A moment bootstrap for the spinless model with two repulsions on the sawtooth chain at n = 2/3

Spinless fermions move on an infinite one-dimensional lattice with sites A and B in each cell. Each cell's bonds, with the far end's cell offset in brackets, are of five types:
  α (base): A–A(1), with t = 1, V = 1
  β (teeth): A–B, B–A(1), with t = 1.4, V = 1
  γ (farther pairs): A–B(1), B–A(2), with t = 0, V = 0.5
  δ (farther pairs): B–B(1), with t = 0, V = 0.5
  ζ (farther pairs): A–A(2), with t = 0, V = 0.5
Coordination numbers are 8 for A, and 6 for B.

  H = Σ_bonds [−t T_ij + V n_i n_j],

with T_ij = c†_i c_j + h.c. and n_i = c†_i c_i. There are n = 2/3 fermions per site, or 4/3 per cell, and e is the ground-state energy per site. Which families of operators raise the lower bound on e most?

Bounds on e are rounded outwards (lower ones down, upper ones up). Gaps and percentages come from the rounded bounds.

For any operators O_a, the matrix ⟨O_a† O_b⟩ is positive semidefinite. The expectation values (moments) of a ground state averaged over the symmetries of H obey this. So the least energy of all symmetric moments that do, and that have the given density, is a lower bound, which a sum of squares certifies. Sites are named by position, so B1 is site B of cell 1. The equations of motion
  [c(A2), H] = −[c(A1) + c(A3)] − 1.4 [c(B1) + c(B2)] + 0.5 [n(A0) + n(B0) + n(B3) + n(A4)] c(A2) + [n(A1) + n(B1) + n(B2) + n(A3)] c(A2),
  [c(B1), H] = −1.4 [c(A1) + c(A2)] + 0.5 [n(A0) + n(B0) + n(B2) + n(A3)] c(B1) + [n(A1) + n(A2)] c(B1)
suggest which O to try.

Positive density matrices on single bonds, kept throughout, give e ≥ −0.64163. At that optimum the amplitudes g = ⟨c†_i c_j⟩ around site A have Σg² = 2 × 0.500² + 2 × 0.289² + 4 × 0.000² ≈ 0.667, above Pauli's limit ⟨n⟩(1 − ⟨n⟩) = 0.500 × 0.500 ≈ 0.250. Operators are taken from windows: those of radius 0 to 2, counted in bonds, around the sites A0 B0 A1 B1 A2 B2 hold 6, 13 and 21 sites. Taking as O every c_i and c†_i in the largest window gives 0.01027. With windows of radius 0, 1 and 2 this bound is 0.00564, 0.00991 and 0.01027.

Upper bounds come from trial states. Uncorrelated sites, filled at random, have energy 10/9. A Hartree–Fock state in a tripled cell (densities that differ by up to 0.37 on equivalent sites) gives e ≤ 0.24402. Matrix-product states of bond dimension 16, 40 and 100 give e ≤ 0.24170, 0.24163 and 0.24162. A gap is the distance from a lower bound to 0.24162, relative to the energy 10/9 − 0.24162 ≈ 0.86949 gained over the uncorrelated sites.

Each round now tries every remaining family and keeps the best. One-site operators fill the window of radius 1, and the others that of radius 0, which has 13 bonds. Here a pair i, j is a bond; a triple i, j, k is any three connected sites; l is two bonds from i; ñ_i = n_i − ½. Adjoints are included. The 6-site ρ is the density matrix of the sites A0 B0 A1 B1 A2 B2. A ground state also has ⟨[H, O]⟩ = 0, which is tried for number-conserving O of low degree whose equation needs no new moments. Trials above a size limit were skipped. Each entry is the rise of the rounded lower bound, in percent of the distance 0.23135 from 0.01027 to the upper bound, and 0 stands for anything under 0.05.
family | new moments at first | round 1 | round 2 | round 3 | round 4 | round 5
{n_i, c†_i c_j} | 96 | 93.2 | kept | kept | kept | kept
c_i c_j | 42 | 82.5 | 0.8 | 0.1 | 0 | 0
ñ_i c_j | 202 | 93.2 | 0.7 | 1.0 | kept | kept
c†_i c_j c_k | 585 | 0.8 | 1.4 | not tried | not tried | not tried
ñ_i ñ_j c_k | 584 | 84.3 | 1.7 | kept | kept | kept
c†_i c_l | 3 | 0 | 0.2 | 0.1 | 0 | 0
c_i c_l | 3 | 0 | 0 | 0 | 0 | 0
ñ_i c_l | 60 | 0 | 0 | 0.6 | 0.3 | kept
6-site ρ | 359 | 85.9 | 1.4 | 0.8 | 0.2 | 0.1
⟨[H, O]⟩ = 0 | 0 | no equations | 0.1 | 0.1 | 0 | 0
Once ñ_i ñ_j c_k is in, the gain from ñ_i c_l grows from 0% to 0.6%. Most of what ñ_i c_j offered in round 1 is also supplied by {n_i, c†_i c_j}. Most of what 6-site ρ offered in round 1 is also supplied by {n_i, c†_i c_j}.

In the ladder each row adds to those above it. The last columns are some uncertified means at one optimum. Sums and limits use their unrounded values.
added | moments | largest matrix | seconds for this solve alone | lower bound | gap | T_ij on α | n_i n_j on α | T_ij on β | n_i n_j on β | n_i n_j on ζ | Σg² | Pauli's limit
bonds only | 12 | 2 | <0.1 | −0.64163 | 102% | 1.000 | 0.000 | 0.577 | 0.333 | 0.000 | 0.667 | 0.250
c_i | 36 | 21 | <0.1 | 0.01027 | 27% | 0.528 | 0.000 | 0.280 | 0.333 | 0.000 | 0.238 | 0.250
{n_i, c†_i c_j} | 132 | 40 | <0.1 | 0.22594 | 1.8% | 0.514 | 0.122 | 0.271 | 0.379 | 0.211 | 0.202 | 0.249
ñ_i ñ_j c_k | 684 | 78 | 0.6 | 0.22996 | 1.3% | 0.502 | 0.135 | 0.273 | 0.380 | 0.186 | 0.194 | 0.249
ñ_i c_j | 779 | 104 | 1 | 0.23228 | 1.1% | 0.502 | 0.134 | 0.272 | 0.381 | 0.186 | 0.196 | 0.249
ñ_i c_l | 807 | 108 | 1 | 0.23287 | 1.0% | 0.500 | 0.134 | 0.273 | 0.380 | 0.186 | 0.194 | 0.249
6-site ρ | 944 | 108 | 2 | 0.23320 | 0.97% | 0.500 | 0.135 | 0.273 | 0.380 | 0.186 | 0.194 | 0.249

From the bound 0.23320 after round 5, leaving out c_i costs 0.00397; ñ_i ñ_j c_k costs 0.00145; ñ_i c_j costs 0.00092; ñ_i c_l costs 0.00035; 6-site ρ costs 0.00033; {n_i, c†_i c_j} costs 0.00007.

The gap 0.00842 of the best bound splits among the terms of H by the difference of their uncertified means:
term | coefficient per site | mean in the bound | in the best trial state | part of the gap
T_ij on α bonds | −0.5 | 0.49965 | 0.49792 | 0.00087
n_i n_j on α bonds | 0.5 | 0.13461 | 0.13535 | 0.00037
T_ij on β bonds | −1.4 | 0.27274 | 0.27350 | −0.00106
n_i n_j on β bonds | 1 | 0.38036 | 0.38093 | 0.00057
n_i n_j on γ bonds | 0.5 | 0.36833 | 0.37442 | 0.00305
n_i n_j on δ bonds | 0.25 | 0.74618 | 0.74723 | 0.00026
n_i n_j on ζ bonds | 0.25 | 0.18597 | 0.20341 | 0.00436

Result: 0.23320 ≤ e ≤ 0.24162, a gap of 0.97%.